Quantum free energy of scalar vibrations on the triangle-centred kagome lattice at T = 1/8

The infinite triangle-centred kagome lattice has sites A to E in each cell (r₁,r₂). The bonds are A–B, A–C(−1,0), A–E(0,−1), B–C, B–C(−1,0), B–D, B–E, B–E(0,−1), C–D, C–E, C–E(1,−1), D–E and their translates, where a bare letter means cell 0. Each site has one displacement u, with mass 1 on A, D and 2 on B, C, E and a pinning energy (1/2)u². Bonds have energy ½κ(u − u′)², with κ = 1 on every bond. With ħ and Boltzmann's constant 1, bound W, the excess of the quantum over the classical free energy per mode.

Bounds are rounded outwards (lower ones down, upper ones up), and the gaps between them come from the printed numbers.

W is the mean of g = T ln(sinh y/y), y = 4√x, over the eigenvalues x = ω² of D, the matrix of force constants with each row divided by the mass of its site. As a sum of T ln(1 + x/ν²) over Matsubara frequencies ν, g(x) has derivatives of alternating sign. The largest absolute row sum of D is 7, so x ≤ 7, and pinning gives x ≥ 1/2.

Each of the two sites A and D has three springs to mass 2, so Dᵢᵢ = 4 and (D²)ᵢᵢ = 4² + 3×1/2 = 35/2.
Each of the three sites B, C and E has four springs to mass 2 and two springs to mass 1, so Dᵢᵢ = 7/2 and (D²)ᵢᵢ = (7/2)² + 4×1/4 + 2×1/2 = 57/4.

For k = 0, 1, …, the moments mₖ = ⟨xᵏ⟩ begin 1, 37/10, 311/20, 2761/40, 25151/80, 232297/160, 2163419/320, 20258569/640. The means of (7 − x)xᵏ begin 33/10, 207/20, 1593/40, 13503/80, 119817/160, 1088739/320. Those of (x − 1/2)xᵏ begin 16/5, 137/10, 245/4, 2239/8, 103573/80, 965561/160, and with both factors 87/10, 693/20, 1191/8, 53157/80.

A Gauss, Radau or Lobatto rule replaces the spectrum by a few weighted nodes with the same moments up to order K, fixing none, one or both ends of x's range as nodes. The others are the roots of a polynomial that is orthogonal under the weight which vanishes at those ends. The rule integrates a Hermite interpolant of g, whose remainder has one sign, so rules with a node at 1/2 give lower bounds and the others upper bounds.
K = 1: Lobatto gives (33/65) g(1/2) + (32/65) g(7) ≈ 0.069 + 0.463, so W ≥ 0.532.
   Gauss gives g(37/10), so W ≤ 0.621.
K = 2: Radau gives (93/605) g(1/2) + (512/605) g(137/32) ≈ 0.0210 + 0.5786, so W ≥ 0.599.
   Radau gives (363/425) g(69/22) + (62/425) g(7) ≈ 0.4733 + 0.1373, so W ≤ 0.611.
K = 3: Lobatto gives (162/1313) g(1/2) + 0.82792 g(231/58) + 0.048703 g(7) ≈ 0.01684 + 0.53942 + 0.04585, so W ≥ 0.6021.
   Gauss, from the roots of 62x² − 383x + 453, gives 0.2955 g(1.594) + 0.70451 g(4.5833) ≈ 0.1011 + 0.5040, so W ≤ 0.6051.
K = 4: Radau, from the roots of 554x² − 3765x + 5515, gives (332/6285) g(1/2) + 0.293233 g(2.13642) + 0.653943 g(4.65961) ≈ 0.007211 + 0.124169 + 0.472927, so W ≥ 0.60430.
   Radau, from the roots of 270x² − 1609x + 1788, gives 0.26761 g(1.4776) + 0.72355 g(4.4816) + 0.008842 g(7) ≈ 0.08656 + 0.50997 + 0.00832, so W ≤ 0.60485.
K = 5: Lobatto, from the roots of 2102x² − 13829x + 19108, gives 0.04401 g(1/2) + 0.2777 g(1.974) + 0.67564 g(4.6049) + 0.002650 g(7) ≈ 0.00601 + 0.11110 + 0.48482 + 0.00249, so W ≥ 0.60442.
   Gauss, from the roots of 166x³ − 1455x² + 3723x − 2608, gives 0.167789 g(1.14838) + 0.229786 g(2.90137) + 0.602425 g(4.71531) ≈ 0.044835 + 0.120676 + 0.439097, so W ≤ 0.60461.
K = 6: Radau, from the roots of 34864x³ − 329634x² + 945357x − 787147, gives 0.02203002 g(1/2) + 0.1949601 g(1.465234) + 0.2057984 g(3.253459) + 0.5772115 g(4.736160) ≈ 0.003007 + 0.062664 + 0.116936 + 0.421944, so W ≥ 0.604551.
   Radau, from the roots of 48512x³ − 413490x² + 1018167x − 684548, gives 0.153275 g(1.10112) + 0.2252757 g(2.732542) + 0.620938 g(4.68980) + 0.00051084 g(7) ≈ 0.0396511 + 0.1134855 + 0.4509750 + 0.0004809, so W ≤ 0.604593.

Gaps are relative to the last row's midpoint, W ≈ 0.605, and K = 9 is skipped.
K | W ≥ | W ≤ | gap/W
6 | 0.604551 | 0.604593 | 0.0069%
7 | 0.604560 | 0.604576 | 0.0026%
8 | 0.6045688 | 0.6045738 | 0.00083%
10 | 0.60457108 | 0.60457153 | 7.4×10⁻⁵%
These rules and 20 exact moments took 0.1 s. The Wigner–Kirkwood series begins 37/30 − 622/225 + 176704/14175 − 229952/3375 ≈ −57.20, with growing terms. At K = 8, knowing only x ≤ 14 gives W ≤ 0.6045748, and having no ceiling W ≤ 0.6045758, which multiply the gap by 1.2 and 1.4. A floor of 0 in place of 1/2 gives W ≥ 0.6045637, which multiplies it by 2.0.

Doubling the mass of every B changes the moments to 1, 67/20, 213/16, 18199/320, 322337/1280, …, and K = 10 then gives 0.5602100 ≤ W′ ≤ 0.5602115. The reduced isotopic partition-function ratio r per B has ln r = 5(W − W′)/T, so 1.774383 ≤ ln r ≤ 1.774462, where Bigeleisen and Mayer's first-order formula gives 4.67.